Is there a gap in a qubit chain with the moves 001 ↔ 010 and 101 ↔ 110?

Each site of an infinite chain has the states |0⟩, |1⟩, and H = Σhᵢ, where hᵢ acts on 3 consecutive sites as P₁ + P₂ + P₃, with orthogonal projectors on
P₁: |001⟩ − 2|010⟩
P₂: 2|101⟩ − |110⟩
P₃: the span of |011⟩, |111⟩
Bound Δ, the infimum of the positive spectrum over all finite defects and domain walls between zero-energy states.

All bounds are rounded outwards (lower ones down, upper ones up). The percentage width comes from the printed bounds, as does the percentage after “at least”, which is rounded down.

The moves conserve the count N(1). Up to period 3, the repeating pattern on which no term acts is 0.

Upper bounds. H maps a finite defect in such patterns only to other shapes and positions of it, and any positive level among these is at least Δ (z is the Bloch phase per step, tried at ±1). A search of hundreds of defects for low levels gave this example:
- …000 1 000… only hops, in steps of 1. On it 5H = 5 − 2z − 2z⁻¹. At z = 1 this is 1/5.

On 4 sites, h₁+h₂ splits the strings on which it acts into connected classes:
0001 0010 0100: [[1,−2,0], [−2,5,−2], [0,−2,4]]/5, eigenvalues 0, 3/5, 7/5
0011 0101 0110: [[6,−2,0], [−2,8,−2], [0,−2,6]]/5, eigenvalues 4/5, 6/5, 2
0111 (and 1 more with this spectrum): 2
1001 1010 1100: [[1,−2,0], [−2,8,−2], [0,−2,1]]/5, eigenvalues 0, 1/5, 9/5
1011 1101 1110: [[9,−2,0], [−2,5,−2], [0,−2,6]]/5, eigenvalues 3/5, 7/5, 2

On 5 sites, h₁+h₂+h₃ has these lowest classes:
00001 00010 00100 01000: [[1,−2,0,0], [−2,5,−2,0], [0,−2,5,−2], [0,0,−2,4]]/5, characteristic polynomial x(x − 1)(25x² − 50x + 17), eigenvalues 0, (5 − 2√2)/5, 1, (5 + 2√2)/5
00011 00101 00110 01001 01010 01100: [[6,−2,0,0,0,0], [−2,9,−2,−2,0,0], [0,−2,7,0,−2,0], [0,−2,0,5,−2,0], [0,0,−2,−2,12,−2], [0,0,0,0,−2,6]]/5, eigenvalues 0.590, 1.05, 1.13, 1.30, …
00111 01011 01101 01110: [[11,−2,0,0], [−2,13,−2,0], [0,−2,10,−2], [0,0,−2,11]]/5, characteristic polynomial (x − 2)(x − 3)(5x² − 20x + 19), eigenvalues (10 − √5)/5, 2, (10 + √5)/5, 3
10001 10010 10100 11000: [[1,−2,0,0], [−2,5,−2,0], [0,−2,8,−2], [0,0,−2,1]]/5, characteristic polynomial x(x − 1)(5x² − 10x + 1), eigenvalues 0, (5 − 2√5)/5, 1, (5 + 2√5)/5
10011 10101 10110 11001 11010 11100: [[6,−2,0,0,0,0], [−2,12,−2,−2,0,0], [0,−2,10,0,−2,0], [0,−2,0,2,−2,0], [0,0,−2,−2,9,−2], [0,0,0,0,−2,6]]/5, eigenvalues 0.190, 1.02, 1.08, 1.66, …
10111 11011 11101 11110: [[14,−2,0,0], [−2,10,−2,0], [0,−2,10,−2], [0,0,−2,11]]/5, characteristic polynomial (x − 2)(x − 3)(25x² − 100x + 92), eigenvalues (10 − 2√2)/5, 2, (10 + 2√2)/5, 3

A short certificate, checked exactly, is M = 0.2{h₁,h₂} + 0.5{h₂,h₃} + 0.3{h₃,h₄} + 0.8{h₁,h₃} + 0.2{h₂,h₄} + {h₁,h₄} + ΣᵢΣ_P aᵢ(P) Pᵢ ≥ 0, where h = ΣP:
projector | a₁, a₂, a₃, a₄ | 1 − Σa
P₁ | 0.1, 0.25, 0.35, 0.11 | 0.19
P₂ | 0.6, 0.2, 0, 0.01 | 0.19
P₃ | 0.1, 0.1, 0.4, 0.21 | 0.19
The anticommutators have total weight 1 at each distance up to 3, as in H², and farther terms commute and have products ≥ 0. So the translates of M add up to at most H² − 0.19H, and Δ ≥ 0.19.

Lower bounds. Let εₘ be the least nonzero level of m consecutive terms with open ends. Terms more than 2 apart commute, so their products are ≥ 0, and ‖h‖ ≤ 1. Squaring the block and adding its translates, as Knabe did, then gives Δ ≥ (mεₘ − 2²)/(m − 2), which no length below makes positive. More flexibly, a semidefinite program makes Σᵢⱼhᵢhⱼ/(m − |i − j|) − γΣhᵢ/m + Y⊗1 − 1⊗Y ≥ 0 on the block, where Y acts on the excited states of m − 1 terms, within each class of strings that they connect. Over all translates Y cancels and only distant products are missing, so H² ≥ γH and Δ ≥ γ.
m | largest matrix | εₘ ≥ | in the class of | unknowns in Y | γ | seconds
3 | 6 | 0.1055 | 10001 | 20 | 0.199999 | 0.06
4 | 10 | 0.0847 | 100001 | – | not run | 0.01
5 | 20 | 0.0788 | 1000001 | – | not run | 0.02
6 | 35 | 0.0770 | 10000001 | – | not run | 0.02
7 | 70 | 0.0765 | 100000001 | – | not run | 0.04
8 | 126 | 0.0763 | 1000000001 | – | not run | 0.09
9 | 252 | 0.0762 | 10000000001 | – | not run | 0.2

What mattered at m = 3. Each version of that inequality is limited by a worst block state (uncertified), whose products at distance 0, 1, … add up to about the best γ, in units of its energy.
version | % of its energy in the leading parts of h | products by distance | γ
Y = 0 | P₂: 61, P₁: 25, P₃: 14 | 1.000, −0.896, −0.611 | none
full | P₁: 100 | 1.000, −0.800, ≈0 | 0.199999

So 0.199999 ≤ Δ ≤ 1/5, a width of under 0.001% of the upper bound. The level ε₉ ≤ 0.0763, with 33, 45, 15, 5, 2, <1, <1, ≈0, ≈0% of its energy on successive terms, lies at least 61% below Δ: the ends put it inside the bulk gap.